Vibrational levels v = 0 to 4 of ⁹Be¹⁶O⁻

The ²Σ⁺ state of ⁹Be¹⁶O⁻, not rotating and with electron spin ignored, is modelled in cm⁻¹ on the whole line by

H = −10.56 d²/dx² + V, V = 43480y² − 100y³ + 2400y⁴ − 900y⁵, y = 1 − e⁻ˣ < 1.

Here x = 1.9(r − 1.378) for a bond length r in Å, and the reduced mass 5.7643 u gives the kinetic coefficient K = 10.56. V was fitted to CCSD(T)/def2-TZVPPD energies from 1.15 to 1.76 Å (rms error 6 cm⁻¹ about its unrounded minimum) and made to keep a single well outside that range; the rounded numbers define H.

Enclose the eigenvalues E₀ < … < E₄. Could a single Morse curve have these 5 levels? All claims are about this model, not about experiment.

Bounds, including derived ones and any figure marked "at least", are rounded outwards (lower ones down, upper ones up). Unless stated otherwise, widths and differences come from the printed numbers.

A lower bound on E₄ from a trial function needs one on E₅ first. The Morse curve M = 44000y² − 38 lies under V, since V − M ≈ 38 − 520y² − 100y³ + 2400y⁴ − 900y⁵ is never negative for y ≤ 1 (Sturm's theorem). Its levels, 1363.29(v + ½) − 10.56(v + ½)² − 38, are lower bounds by the min–max principle: E₀ ≥ 641.0, E₁ ≥ 1983.1, E₂ ≥ 3304.2, E₃ ≥ 4604.1, E₄ ≥ 5882.9 and E₅ ≥ 7140.6.

As trial functions take φ_v = exp(−(63.887 − v)x − 64.4e⁻ˣ) L_v^(127.774 − 2v)(128.8e⁻ˣ), with L a Laguerre polynomial. They are the eigenfunctions of a Morse curve close to 43796(y − 0.000202)², and their mean energies ε and variances σ² are rational. Kato's inequalities, ε − σ²/(β − ε) ≤ E_v ≤ ε + σ²/(ε − α) for E_(v−1) ≤ α < ε < β ≤ E_(v+1), pass each level's best bound so far to its neighbour. Going down, the first step is 5900.59535 − 62.336/(7140.6 − 5900.59535) for E₄. Going up from E₀ ≤ 675.3981, the first step is 2011.12091 + 11.10/1335.72281 for E₁.

v | ε | σ² | lower | upper
0 | 675.39805 | 6.878 | 675.3929 | 675.3981
1 | 2011.12091 | 11.10 | 2011.1124 | 2011.1293
2 | 3327.27552 | 18.616 | 3327.2611 | 3327.2897
3 | 4623.79016 | 31.024 | 4623.7658 | 4623.8141
4 | 5900.59535 | 62.336 | 5900.5450 | 5900.6442

Lehmann's method uses all functions at once: if (H − λ)(H − 7140.6) is negative on a j-dimensional space, at least j levels lie between λ and 7140.6, and as at most 5 lie below that, E_(5−j) > λ. Take exp(−(59.887 + k)x − 64.4e⁻ˣ) for k = 0, …, N − 1, which span φ₀ to φ₄ at N = 5. With Ritz values from above, the widths, in parts per million of the fundamental (1336 cm⁻¹), are as follows. The first row is the table above, and the others are taken before rounding. Only the first row's time includes optimizing the exponents.

functions | E₀ | E₁ | E₂ | E₃ | E₄ | time
one each | 3.9 | 13 | 21 | 36 | 74 | 500 ms
N = 5 | 0.040 | 0.45 | 2.0 | 7.2 | 35 | 7 ms
N = 9 | <0.001 | <0.001 | <0.001 | <0.001 | 0.38 | 9 ms
N = 13 | <0.001 | <0.001 | <0.001 | <0.001 | <0.001 | 10 ms

Combining the same 5 functions divides the width by 98 for E₀, and by 2.1 for E₄. To these digits no ε falls below its level, though only that of φ₀ is an upper bound in general. The best of these enclosures for ⁹Be¹⁶O⁻, rounded outwards, are:

v | E_v | E_v − 2E_(v−1) + E_(v−2)
0 | [675.3953, 675.3954] | –
1 | [2011.1181, 2011.1182] | –
2 | [3327.2749, 3327.2750] | [−19.5662, −19.5658]
3 | [4623.7886, 4623.7887] | [−19.6433, −19.6429]
4 | [5900.5851, 5900.5852] | [−19.7174, −19.7170]

A Morse spectrum has equal second differences, so these levels are not one. Extrapolating it from the lowest three gives 6E₂ − 8E₁ + 3E₀ for v = 4. That lies in [5900.8897, 5900.8914], and is too high by at least 0.30 cm⁻¹.

Gaps and ratios use the printed bounds unless stated. Intermediate decimals and uncertified values are each rounded from full precision.